Weighted clusters for the spin-1/2 Heisenberg model on the Cairo pentagonal lattice, J = (0.2, 1)

Spins 1/2 sit on the infinite Cairo pentagonal lattice (the dual of the tiling 3².4.3.4). Its 2D cell has six sites (A1, A2, B1 to B4), and B2(0,−1) is B2 shifted by (0,−1) cells. Each cell's ten bonds form two symmetry classes:
class 1, J₁ = 0.2: A1–B1, A1–B2(0,−1), A1–B3, A1–B4, A2–B1(1,0), A2–B2, A2–B3, A2–B4(1,1) (making a connected net)
class 2, J₂ = 1: B1–B2, B3–B4(1,0) (making dimers)
H = Σ J Sᵢ·Sⱼ counts each bond once, with ħ = 1. Bound the ground-state energy per site, e.

Bounds are rounded outwards (lower ones down, upper ones up), and a tiny safety margin can shift even round values. Gaps and percentages come from the printed numbers.

Let c₁, c₂ be the means of ⟨S·S⟩ over each class. Then e = (4/15)c₁ + (1/3)c₂. Adding angular momenta shows c₂ ≥ −3/4 on a bond and c₁ + c₂ ≥ −1 on a two-arm star (B1, A1, B2). Multiplying by 1/15 and 4/15 and summing gives e ≥ −0.3167.

Any state bounds e from above. These repeat a unit along the given cell vectors, perhaps with commuting or disjoint gates on top, so that interval arithmetic can evaluate them on the infinite lattice.
optimized unit | repeated by | e ≤
twelve unentangled spins | (1,1) (1,−1) | −0.1304
twelve spins with 20 commuting gates exp(−iθSᶻSᶻ), one a bond, in local axes | (1,1) (1,−1) | −0.2602
one 12-site cluster | (1,1) (1,−1) | −0.2617
one 12-site cluster joined by three 4-site gates | (1,1) (1,−1) | −0.2644

For Anderson's cluster bound, spread one cell's total couplings, 1.6 for c₁ and 2 for c₂, over the matching terms in a cluster, to make an operator W. Averaged over its symmetry copies, ⟨W⟩ = 6e in the ground state, so e ≥ λ/6 for its lowest eigenvalue λ. The weights can be tuned, and other terms added with weights that cancel over equivalent places, since neither changes that average. These are six of 49 clusters tried with tuned weights, each the best trade-off of bound and simplicity in its size range, except III, picked as a weaker contrast:
I, B1 with its three neighbours: B1, B2, A1, A2(−1,0)
II, B1 with its three neighbours and four further sites: B1, B2, A1, A2(−1,0), B4, B3(−1,0), A1(−1,0), A2(−1,−1)
III, a class-2 bond with its four neighbours and two further sites: B1, B2, A1, A2, A1(0,1), A2(−1,0), B3, B4(0,1)
IV, a pentagon with five of its seven neighbours and one further site: A1, B1, B2, A2, B3, B4(1,0), A1(0,1), A2(−1,0), B4(0,1), B4, B4(1,1)
V, A1 with its four neighbours and eight further sites: A1, B1, B3, B4, B2(0,−1), B2, B1(0,−1), B3(−1,0), B4(1,0), A2, A2(−1,0), A2(0,−1), A2(−1,−1)
VI, a class-2 bond with its four neighbours and ten further sites: B1, B2, A1, A2, A1(0,1), A2(−1,0), B4, B3(−1,0), B3(0,1), B4(1,1), A1(−1,0), A2(0,1), A1(1,1), A2(−1,−1), B1(1,1), B2(−1,−1)

The table has certified lower bounds on e, with the number of free weights in brackets. The gap is from a row's best bound to the best trial state's energy, relative to that energy's magnitude, 0.2644.
cluster | sites | bonds by class | equal weights | tuned weights | added pair terms | added four-site terms | gap | seconds
I | 4 | 2+1 | −0.2800 | none free | none free | none free | 5.9% | <0.1
II | 8 | 6+2 | −0.2784 | −0.2721 (3) | −0.2720 (7) | −0.2720 (19) | 2.9% | 0.2
III | 8 | 8+1 | −0.3184 | −0.2762 (1) | −0.2720 (2) | none free | 2.9% | 0.3
IV | 11 | 10+2 | −0.3206 | −0.2719 (5) | −0.2711 (15) | −0.2710 (77) | 2.5% | 16
V | 13 | 12+4 | −0.2720 | −0.2700 (2) | −0.2696 (6) | not run | 2.0% | 1
VI | 16 | 16+3 | −0.2913 | −0.2696 (4) | −0.2685 (12) | not run | 1.6% | 25
On VI, tuned weights close 81% of the gap from −0.2913 and added pair terms 4.1%.

Number the sites of V from 1 to 13. Each row's terms share its weight evenly.
for | terms | equal weight | mean in a ground state of that W | tuned weight
c₁ | 1–2, 1–3, 1–4, 1–5 | 8/15 | −0.099 | 0.8
c₁ | 2–11, 3–10, 4–13, 5–12 | 8/15 | −0.199 | 0.4
c₁ | 6–10, 7–13, 8–11, 9–12 | 8/15 | −0.201 | 0.4
c₂ | 2–6, 3–9, 4–8, 5–7 | 2 | −0.682 | 2
Equal weights let c₁ be −0.201 on 6–10 but −0.099 on the equivalent 1–2. Tuning gives these two terms the weights 0.10 and 0.20, and both means become −0.149 in a mixture of the tuned W's lowest states. For total Sᶻ = 1/2, 3/2, 5/2, 7/2, 9/2, W's lowest levels are −1.6200, −1.6052, −1.5790, −0.9969, −0.4050, and no other sector goes below the least of them. With these rounded weights, interval Cholesky factorization proves W ≥ −1.6200, so e ≥ −0.2700.

That optimum still tells apart operators that the lattice makes equivalent. Added terms equalize the set below, the best of up to four tried, using two of the four further free weights.
added terms | mean beforehand | weight
S·S on 1–6, 1–7, 1–8, 1–9 | 0.116 | 0.59
S·S on 2–10, 3–12, 4–11, 5–13 | 0.113 | −0.86
S·S on 6–11, 7–12, 8–13, 9–10 | 0.123 | 0.27
The four earlier weights are now 1.16, 0.66, −0.22, 2. With this rounding, W ≥ −1.6177, so e ≥ −0.2697, a gain of 0.0003. The table's −0.2696 comes from a separate certificate, with all six free weights tuned to seven decimals.

The best lower bound is the table's entry for VI with added pair terms, whose certificate isn't printed. So −0.2685 ≤ e ≤ −0.2644, which is 0.1340 to 0.1381 below the unentangled state's −0.1304. Diagonalizing 18 sites with periods (1,1) (1,−2) gives an uncertified −0.2646.
uncertified mean | optimum of cluster VI | best trial state | difference × coefficient in e
c₁ | −0.1396 | −0.1080 | 0.0084
c₂ | −0.6937 | −0.7071 | −0.0045
The last column adds up to 0.0039, which differs from cluster VI's gap of 0.0041 owing to rounding.

Retuning cluster V, without added terms, at other values of J₁ gives these bounds, beside its uncertified means:
J₁ | e ≥ | c₁ | c₂
−0.4 | −0.2955 | 0.13 | −0.67
−0.2 | −0.2645 | 0.09 | −0.72
0 | −0.2501 | 0.00 | −0.75
0.4 | −0.3236 | −0.24 | −0.58
0.6 | −0.3941 | −0.28 | −0.51
1 | −0.5552 | −0.32 | −0.40
Used as a trial state at another J₁, the original ground state has energy e + ((4/3)c₁)(J₁ − 0.2), which can't be below that row's bound. Since e ≤ −0.2644, J₁ = 0.4 gives c₁ ≥ (−0.3236 + 0.2644)/(4/15) ≥ −0.222 and J₁ = 0 gives c₁ ≤ (−0.2501 + 0.2644)/(−4/15) ≤ −0.053.